Glauber dynamics of a lattice gas on the square lattice with diagonals

Every site of the square lattice with diagonals (each site has 4 axial bonds and 4 diagonal bonds) has a particle (●) or none (○). A configuration's weight has a factor 0 per axial bond with both ends occupied, 1/2 per diagonal bond with both ends occupied and 1/4 per particle. At rate 1 each site is redrawn given the rest. Bound the generator's least nonzero decay rate Δ, for all large periodic systems whose sides are multiples of 6 cells.

All bounds and ranges are rounded outwards (lower limits down, upper ones up). The percentage width comes from the printed bounds.

Dobrushin's bound. A one-site difference between two coupled copies heals at rate 1. It spreads to a neighbour no faster than its influence, the total variation by which it changes that neighbour's law. So Δ ≥ 1 − Σ influence. Throughout, outside neighbours are treated as independent, even if shared or adjacent, which only adds cases. A site's law, as one neighbour (the partner) changes, with one row for each value of its odds:
other neighbours | odds ●:○ without the partner | P(●) if the partner is ●, ○ | influence
axial bond:
axial ●●●, diagonal ●●●● | 0:1 | 0, 0 | 0
axial ○○○, diagonal ●●●● | 1:64 | 0, 1/65 | 1/65
axial ○○○, diagonal ●●●○ | 1:32 | 0, 1/33 | 1/33
axial ○○○, diagonal ●●○○ | 1:16 | 0, 1/17 | 1/17
axial ○○○, diagonal ●○○○ | 1:8 | 0, 1/9 | 1/9
axial ○○○, diagonal ○○○○ | 1:4 | 0, 1/5 | 1/5
diagonal bond:
axial ●●●●, diagonal ●●● | 0:1 | 0, 0 | 0
axial ○○○○, diagonal ●●● | 1:32 | 1/65, 1/33 | 32/2145
axial ○○○○, diagonal ●●○ | 1:16 | 1/33, 1/17 | 16/561
axial ○○○○, diagonal ●○○ | 1:8 | 1/17, 1/9 | 8/153
axial ○○○○, diagonal ○○○ | 1:4 | 1/9, 1/5 | 4/45
Here 1 − (4·1/5 + 4·4/45) is −7/45, so it fails.

Pairs. Minus the generator is a sum H of projectors hₓ = 1 − (conditional average over site x), which commute unless adjacent, so H² ≥ H + Σ{h,h′} over bonds. Also {h,h′} ≥ −c(h + h′), with c the two sites' maximal correlation given the rest. The largest distinct values:
bond | their odds without each other | joint weights | c²
axial | 1:4, 1:4 | [[0,1], [1,4]] | 1²/(1·5·1·5) = 1/25
diagonal | 1:4, 1:4 | [[1,8], [8,32]] | 32²/(9·40·9·40) = 16/2025
So the largest c on each bond equals the largest influence, and this gains nothing on Dobrushin.

The coefficient of h may depend on the other sites, which h leaves alone. An exact check shows {h,h′} + ah + a′h′ ≥ 0 with these a, listed by the site's odds without its partner, for partner ●, ○ (a dash where h vanishes):
axial bond: 1:64 → –, 0.0154; 1:32 → –, 0.0304; 1:16 → –, 0.0589; 1:8 → –, 0.1112; 1:4 → –, 0.2001
diagonal bond: 1:32 → 0.2268, 0.0116; 1:16 → 0.2786, 0.0205; 1:8 → 0.3462, 0.0329; 1:4 → 0.4256, 0.0422
Over its bonds, a site's a add up to 4·0.0154 + 4·0.2268 = 0.9688 amid axial ○○○○, diagonal ●●●●; 4·0.0304 + 0.0116 + 3·0.2786 = 0.969 amid axial ○○○○, diagonal ●●●○; 4·0.0589 + 2·0.0205 + 2·0.3462 = 0.969 amid axial ○○○○, diagonal ●●○○; 4·0.1112 + 3·0.0329 + 0.4256 = 0.9691 amid axial ○○○○, diagonal ●○○○; 4·0.2001 + 4·0.0422 = 0.9692 amid axial ○○○○, diagonal ○○○○. The largest possible sum is 0.9692, so Δ ≥ 0.0308.

Clusters. A semidefinite program shares the products in H² among the bonds and the connected sets of k sites, so that each set's Σb{h,h′} + Σah is ≥ 0 for every boundary. Then Δ ≥ 1 − Σa, summed over the sets that contain a site.
k | shapes | boundary cases | Δ ≥ (each a constant) | Δ ≥ (each a depends on the neighbours) | unknowns in the latter | seconds
2 | 2 | 34 | fails (≈ −0.16) | 0.0314 | 13 | 0.04
3 | 4 | 456 | 0.419 | 0.434 | 83 | 0.5
Without the positive products of non-neighbours, k = 3 gives 0.434.

Upper bound. Δ ≤ ⟨H²⟩/⟨H⟩ for any test function. Take Σεₓuₓ, with u = 1, 0 on ●, ○ and ε having phases in multiples of π/3 whose differences have mean cosine −1/4 on axial bonds and −1/2 on diagonal bonds (averaging over the pattern's symmetric images gives every such bond that mean). With dₓ = hₓuₓ, the ratio is 1 + 2Σ_bonds Re(ε*ε′)⟨dd′⟩/Σ_sites |ε|²⟨d²⟩. Each average lies between its extremes over all boundary conditions of a surrounding patch:
patch | ⟨d²⟩ | ⟨dd′⟩ axial | ⟨dd′⟩ diagonal | Δ ≤
14 sites (0.1 s) | 0.071 to 0.133 | 0.0088 to 0.0234 | 0.0041 to 0.0114 | 0.873
20 sites (1 s) | 0.0712 to 0.0978 | 0.0088 to 0.0171 | 0.00411 to 0.00865 | 0.826
Per cell, the last is 1 + (−0.0088 − 2·0.00411)/(0.0978). So 0.434 ≤ Δ ≤ 0.826, a width of 47% of the upper bound.